Building the Kantorovich potential of five electrons on 9 sites of a triangular lattice

A finite lattice model has five electrons, at most one per site. Along two unit vectors at 60°, the sites are A (1,0), B (1,1), C (0,2), D (1,2), E (0,3), F (1,3), G (2,3), H (1,4), J (2,4):

  A
   B
  C D
   E F G
      H J

The Coulomb pair energy 60/r is rounded to w = 60, 35, 30, 23, 20, 17, 17, 15, 13 at squared distances r² = 1, 3, 4, 7, 9, 12, 13, 16, 21. The mean occupations are ρ = A 0.8, B 0.9, C 0.8, D 0.8, E 0.4, F 0.4, G 0.3, H 0.3, J 0.3. A plan is a mixture of configurations (lists of occupied sites) with these means, and V is the least mean repulsion of any plan. No quantum state with these occupations has less.

The pair energies are
   B  C  D  E  F  G  H  J
A 60 35 30 23 20 17 15 13
B    60 60 35 30 23 20 17
C       60 60 35 23 23 17
D          60 60 35 30 23
E             60 30 35 23
F                60 60 35
G                   60 60
H                      60

Given any potential u on the sites, call a configuration's repulsion minus its sum of u its net energy. If c is the lowest of the 126 net energies, averaging gives V ≥ c + Σ u_i ρ_i. Start from the Hartree potential Σ_{j≠i} w_ij ρ_j, rounded: u = A 137, B 188, C 187, D 200, E 196, F 190, G 153, H 146, J 117. The lowest is ABEFJ, with c = 316 − 137 − 188 − 196 − 190 − 117 = −512, so V ≥ −512 + 867.6 = 355.6.

If every lowest configuration has at most k electrons in a set S, but ρ(S) > k, raising u on S by δ gains δ(ρ(S) − k), until a fuller configuration ties. Each step scans many sets for an S with a large gain. It lists the configurations that are lowest, then one that ties with them soonest and its present net energy.
1. S = ABCD has ρ = 3.3 but gets 2 from ABEFJ. ACDFJ has 3 there, at 328 − 137 − 187 − 200 − 190 − 117 = −503, so δ = 9. Now u = (146, 197, 196, 209, 196, 190, 153, 146, 117), c = −530, V ≥ 367.3.
2. S = BCD has ρ = 2.5 but gets at most 2 from ABEFJ, ACDFJ. BCDFJ has 3 there, at 397 − 197 − 196 − 209 − 190 − 117 = −512, so δ = 18. Now u = (146, 215, 214, 227, 196, 190, 153, 146, 117), c = −566, V ≥ 376.3.
3. S = ABCD has ρ = 3.3 but gets 3 from ACDFJ, BCDFJ. ABCDH has 4 there, at 393 − 146 − 215 − 214 − 227 − 146 = −555, so δ = 11. Now u = (157, 226, 225, 238, 196, 190, 153, 146, 117), c = −599, V ≥ 379.6.
4. S = ABCEF has ρ = 3.3 but gets 3 from ABCDH, ACDFJ, BCDFJ. ABCFJ has 4 there, at 322 − 157 − 226 − 225 − 190 − 117 = −593, so δ = 6. Now u = (163, 232, 231, 238, 202, 196, 153, 146, 117), c = −617, V ≥ 381.4.
5. S = E has ρ = 0.4 but gets none from ABCDH, ABCFJ, ACDFJ, BCDFJ. ABCEG has 1 there, at 366 − 163 − 232 − 231 − 202 − 153 = −615, so δ = 2. Now u = (163, 232, 231, 238, 204, 196, 153, 146, 117), c = −617, V ≥ 382.2.
6. S = ABCDEF has ρ = 4.1 but gets 4 from ABCDH, ABCEG, ABCFJ, ABDEG, ACDFJ, BCDFJ. ABCDF has 5 there, at 450 − 163 − 232 − 231 − 238 − 196 = −610, so δ = 7. Now u = (170, 239, 238, 245, 211, 203, 153, 146, 117), c = −645, V ≥ 382.9.
7. S = EFH has ρ = 1.1 but gets 1 from ABCDF, ABCDH, ABCEG, ABCFJ, ABDEG, ACDFJ, BCDFJ. ABCEF has 2 there, at 418 − 170 − 239 − 238 − 211 − 203 = −643, so δ = 2. Now u = (170, 239, 238, 245, 213, 205, 153, 148, 117), c = −647, V ≥ 383.1.

The lowest configurations can now be mixed into ρ, and such a plan attains the bound:
probability | configuration | repulsion | sum of u
0.2 | ABCDH | 60 + 35 + 30 + 15 + 60 + 60 + 20 + 60 + 23 + 30 = 393 | 1040
0.2 | ABCEG | 60 + 35 + 23 + 17 + 60 + 35 + 23 + 60 + 23 + 30 = 366 | 1013
0.2 | BCDFJ | 60 + 60 + 30 + 17 + 60 + 35 + 17 + 60 + 23 + 35 = 397 | 1044
0.1 | ABCDF | 60 + 35 + 30 + 20 + 60 + 60 + 30 + 60 + 35 + 60 = 450 | 1097
0.1 | ABDEG | 60 + 30 + 23 + 17 + 60 + 35 + 23 + 60 + 35 + 30 = 373 | 1020
0.1 | ABDEH | 60 + 30 + 23 + 15 + 60 + 35 + 20 + 60 + 30 + 35 = 368 | 1015
0.1 | ACDFJ | 35 + 30 + 20 + 13 + 60 + 35 + 17 + 60 + 23 + 35 = 328 | 975
Hence V = 0.2·393 + 0.2·366 + 0.2·397 + 0.1·450 + 0.1·373 + 0.1·368 + 0.1·328 = 383.1, which is 50.66 below the mean field, Σ_{i<j} w_ij ρ_i ρ_j = 433.76. Relative to that 50.66, the gap was 54% initially, 13% after step 2, 3.4% after step 4 and 0.39% after step 6.

A state with this density exceeds V by its mean net energy above c. The next configurations are ACDEG (1 above), ACDEH (4 above), ABCDG (5 above), ABCEH (5 above), ABCFG (5 above) and ABCFH (5 above), which ties with one other. So any state with this density, quantum or classical, whose repulsion is at most 383.2 has at least 90% of its probability on the nine lowest ones.